The best shape of cluster for the spinless model with two repulsions on the square lattice at n = 1/2

Spinless fermions move on an infinite two-dimensional lattice. The bond vectors, in the lattice basis, are of two types:
  α: (1,0), (0,1), with t = 1, V = 6
  β (farther pairs): (1,1), (1,−1), with t = 0, V = 3
Each site has eight bonds.

  H = Σ_bonds [−t T_ij + V q_i q_j],

with T_ij = c†_i c_j + h.c. and q_i = n_i − ½. There are n = 1/2 fermions per site, and e is the ground-state energy per site.

Which of these clusters of five sites gives the highest lower bound on e? Sites are named by position, so 10 is the site at (1,0).
  (a) 00 02 11 21 30
  (b) 01 02 10 13 21
  (c) 00 01 03 10 12
  (d) 01 02 10 12 23
  (e) 01 02 11 20 22
  (f) 01 02 10 12 21
  (g) 01 02 10 11 21
  (h) 01 10 11 12 21
  (i) 00 01 02 10 11

Bounds are rounded outwards (lower ones down, upper ones up), and a tiny safety margin can shift even round values. Gaps come from the printed numbers.

Averaging a ground state over the lattice's symmetries keeps its energy and gives equivalent terms equal means. So if a cluster operator h has the same total coefficient, for each type of term, as one cell of H, then e = ⟨h⟩, which is at least the lowest level λ of h over all sectors of particle number. Particle–hole symmetry makes a chemical potential unnecessary. A cluster's means refer to the lowest state of h, or to a mixture if there are several. A cell has two α bonds and two β bonds, so with the sites numbered as listed, equal weights are:
cluster | bonds | shape | weight of a bond (α, β) | of a site
(a) | α 34, β 13 23 45 | tree | 2, 2/3 | 1/5
(b) | α 12, β 13 24 35 | path | 2, 2/3 | 1/5
(c) | α 12 14, β 24 25 35 | triangle, two dangling sites | 1, 2/3 | 1/5
(d) | α 12 24, β 13 14 45 | triangle, two dangling sites | 1, 2/3 | 1/5
(e) | α 12 13, β 23 34 35 | triangle, two dangling sites | 1, 2/3 | 1/5
(f) | α 12 24, β 13 14 35 45 | triangle, 4-ring | 1, 1/2 | 1/5
(g) | α 12 14 34 45, β 13 24 35 | three triangles | 1/2, 2/3 | 1/5
(h) | α 13 23 34 35, β 12 14 25 45 | four triangles | 1/2, 1/2 | 1/5
(i) | α 12 14 23 25 45, β 15 24 35 | five triangles | 2/5, 2/3 | 1/5

Upper bounds come from trial states. Uncorrelated sites, filled at random, have energy 0. A Hartree–Fock state in a doubled cell (densities that differ by up to 0.86 on equivalent sites) gives e ≤ −1.7830. Separate strips holding 17/20 of the bonds, in matrix-product states of bond dimension 50, give e ≤ −1.7639. A gap is the distance from a lower bound to −1.7830, relative to the energy 1.7830 gained over the uncorrelated sites.

N lists the particle numbers in one optimal mixture, with uncertified probabilities.
cluster | equal weights | optimized weights | gap | N | seconds
(a) | −5.5001 | −5.5001 | 208% | 2 (0.50), 3 (0.50) | <0.1
(b) | −5.7361 | −5.5001 | 208% | 2 (0.50), 3 (0.50) | <0.1
(c) | −4.1511 | −2.9143 | 63% | 1 (0.13), 2 (0.37), 3 (0.37), 4 (0.13) | <0.1
(d) | −4.0616 | −2.9143 | 63% | 1 (0.13), 2 (0.37), 3 (0.37), 4 (0.13) | <0.1
(e) | −4.1017 | −2.9143 | 63% | 1 (0.13), 2 (0.37), 3 (0.37), 4 (0.13) | <0.1
(f) | −3.7195 | −2.9143 | 63% | 1 (0.125), 2 (0.375), 3 (0.375), 4 (0.125) | <0.1
(g) | −2.9073 | −2.4988 | 40% | 1 (0.05), 2 (0.45), 3 (0.45), 4 (0.05) | <0.1
(h) | −2.3229 | −2.3229 | 30% | 2 (0.50), 3 (0.50) | <0.1
(i) | −2.5487 | −2.2548 | 26% | 2 (0.50), 3 (0.50) | <0.1

Cluster (i) is best after optimization, while with equal weights (h) is best. Reweighting helps (c) most, by 1.2368.

The weights of (b) round to
  h = −2 T_12 + 12 q_1 q_2 + 4 q_1 q_3 + 2 q_2 q_4.
With 0, 1, 2, … fermions the lowest levels are about 4.50, −5.06, −5.500, −5.500, −5.06, 4.50. The proved minimum gives e ≥ −5.5001.

For (i), h is the sum over rows of the coefficient times the average of the operators.
operators | equal share | mean at equal shares (uncertified) | optimized coefficient, rounded
T_ij on α bonds, total −2:
  T_12 | 1/5 | 0.48 | −0.42
  T_14 | 1/5 | 0.10 | −0.24
  T_23 | 1/5 | 0.47 | −0.79
  T_25 | 1/5 | 0.02 | −0.32
  T_45 | 1/5 | 0.86 | −0.23
q_i q_j on α bonds, total 12:
  q_1 q_2 | 1/5 | −0.21 | 3.83
  q_1 q_4 | 1/5 | 0.08 | 1.59
  q_2 q_3 | 1/5 | −0.21 | 0.58
  q_2 q_5 | 1/5 | 0.09 | 4.53
  q_4 q_5 | 1/5 | −0.24 | 1.47
q_i q_j on β bonds, total 6:
  q_1 q_5 | 1/3 | −0.09 | 2.15
  q_2 q_4 | 1/3 | −0.09 | 3.01
  q_3 q_5 | 1/3 | −0.11 | 0.84
The levels are about 4.50, −1.72, −2.260, −2.260, −1.72, 4.50. The proved minimum gives e ≥ −2.2602. A separate certificate, not shown, has less rounded coefficients, and its own minimum over all particle numbers gives −2.2548. Equal weights let ⟨T_45⟩ exceed ⟨T_25⟩ by 0.84, and the optimum brings both to about 0.47.

The gap 0.4718 of (i) splits among the terms of H by the difference of their uncertified means:
term | coefficient per site | mean in the bound | in the best trial state | part of the gap
T_ij on α bonds | −2 | 0.4669 | 0.2472 | 0.4394
q_i q_j on α bonds | 12 | −0.1145 | −0.1985 | −1.0080
q_i q_j on β bonds | 6 | 0.0089 | 0.1823 | 1.0404

Two shapes can share H, each adding its own λ. Pairing (i) with (h) gives −2.2364, and pairing it with (a), (b), (c), (d), (e), (f) or (g) gains nothing at this precision.

Result: −2.2364 ≤ e ≤ −1.7830, a gap of 25%. The lower bound comes from pairing (i) with (h), by a separate certificate that is not shown.

With V set to zero, the optimized bounds become (a) −2.0001, (b) −2.0001, (c) −1.4143, (d) −1.4143, (e) −1.4143, (f) −1.4143, (g) −1.1548, (h) −1.0001 and (i) −1.0001, so now (h) and (i) tie for best.